The occupation of 2b₁ in H₂BO⁻ from density matrices under an energy cap

H₂BO⁻ is planar (yz), with B–O in that order along the twofold axis z. It has B–H = 1.28 Å, B–O = 1.28 Å and ∠HBO = 124°. Ĥ is the Coulomb Hamiltonian of 8 electrons (8 more are frozen) in 8 orbitals: 1b₂² 5a₁² 1b₁² 2b₂² of Hartree–Fock (RHF) in aug-cc-pVDZ, and the 4 virtual combinations closest to the STO-3G space. Its rounded integrals define a finite-basis problem, not the continuum one. Energies are in mEh, with totals counted from E(RHF) = −100.743 Eh. The Fock levels are 1b₂ −292 (38% on O), 5a₁ −289 (64% on O), 1b₁ −202 (76% on O), 2b₂ −127 (53% on O), 2b₁ 555 (76% on B), 6a₁ 810 (54% on B), 3b₂ 916 (61% on B) and 7a₁ 1101 (66% on B). Percentages are uncertified weights of orbitals on sets of like atoms and, below, of vectors in excitations i → a of the RHF determinant (only the largest are listed).

ψ is the lowest of 480 ¹A₁ states (in C₂v), and A is the occupation of 2b₁, the number of electrons in that orbital. Operators are projected on these states. Enclose ⟨A⟩ in ψ by semidefinite programs over the 337 elements of the one- and two-electron density matrices, given the electron number N, the spin S and an upper bound U on the energy. Bounds are rounded outwards. Widths are taken from the printed bounds; other table entries, intermediate steps and diagnostics use unrounded values.

The one-electron matrix of A has the rounded eigenvalues 0 (×7), 1. Filling the unrounded ones from either end with 4 pairs gives A₋ = 0 ≤ A ≤ A₊ = 2. Every state has ⟨O†O⟩ ≥ 0 for O ~ aa (D), a†a† (Q) and a†a (G), and ⟨O†O + OO†⟩ ≥ 0 for aaa (T1) and a†aa (T2). For O ~ a†a that keep its spin and spatial symmetry, the eigenstate ψ also obeys 7 Brillouin equations ⟨[Ĥ, O]⟩ = 0 (B) and, being the lowest, stability, ⟨[O†, [Ĥ, O]]⟩ ≥ 0 (St). So ⟨A⟩ lies between the extremes of A over all density matrices that pass these tests and have ⟨Ĥ⟩ ≤ U; no gap is needed. With U = −50.96, from full CI, verified dual solutions give these intervals, whose widths are in units of 0.0359, the distance from RHF's 0 to the uncertified true 0.0359:
conditions | largest block | seconds | energy ≥ | ⟨A⟩ | width
D and occupations ≤ 2 | 15 | 0.23 | −2203 | [A₋, A₊] | 56
DQ | 15 | 0.32 | −225 | [A₋, 0.87] | 24
DQG | 22 | 1.0 | −58.8 | [0.008, 0.104] | 2.7
DQG + B | 22 | 0.87 | −58.8 | [0.008, 0.102] | 2.6
DQG + T1 + T2 | 144 | 25 | −51.11 | [0.030, 0.043] | 0.36
DQG + T1 + T2 + B | 144 | 25 | −51.11 | [0.030, 0.043] | 0.36

B removes under 3% of the DQG width. It cannot raise the energy bound, since the relaxed set is closed under orbital rotations. T1 and T2 take the distance from that bound to U from 7.84 to 0.15, for which a square-root law predicts a width of 0.096×√(0.15/7.84) ≈ 0.013; it is 0.013. Keeping occupations between 0 and 2, DQG + B gives [0.00, 0.15] without D, [0.00, 0.13] without Q and [A₋, 0.87] without G.

On states of this N and S, with the squares O†O sorted by O's spin, the DQG certificates read, with rounded multipliers, A − 0.008 ⪰ 0.00114(U − Ĥ) + squares, whose mean in ψ includes 60% from singlet G, 18% from triplet G and 12% from singlet Q; and 0.104 − A ⪰ 0.00515(U − Ĥ) + squares, whose mean in ψ includes 55% from singlet G, 18% from triplet G and 14% from singlet D. DQG's extreme one-electron density matrices (uncertified) differ most in:
element | of A | at the minimum | in ψ | at the maximum
1b₁–2b₁ | 0 | 0.008 | 0.057 | 0.121
2b₁ | 1 | 0.009 | 0.036 | 0.103
1b₁ | 0 | 1.991 | 1.964 | 1.903
5a₁–7a₁ | 0 | −0.0003 | 0.014 | 0.035
The minimum has |⟨[Ĥ, O]⟩| = 15 for the rotation of 1b₁ into 2b₁, and a violated doublet T2 condition, led by a†(1b₂) a(2b₂) a(3b₂). The maximum has |⟨[Ĥ, O]⟩| = 47 for the rotation of 1b₁ into 2b₁, and a violated doublet T2 condition, led by a†(2b₂) a(1b₂) a(3b₂).

Looser caps give these intervals, beside the extremes over genuine states under the same cap:
cap U | all ¹A₁ states (uncertified) | DQG | DQG + B | DQG + B + St
none | – | [A₋, A₊] | [A₋, A₊] | [A₋, A₊]
0 (RHF) | [0.00, 0.26] | [A₋, 0.30] | [A₋, 0.30] | [A₋, 0.30]
−48.4 (CISD) | [0.016, 0.067] | [0.00, 0.12] | [0.00, 0.12] | [0.00, 0.12]
−50.96 (full CI) | [0.0347, 0.0370] | [0.008, 0.104] | [0.008, 0.102] | [0.008, 0.102]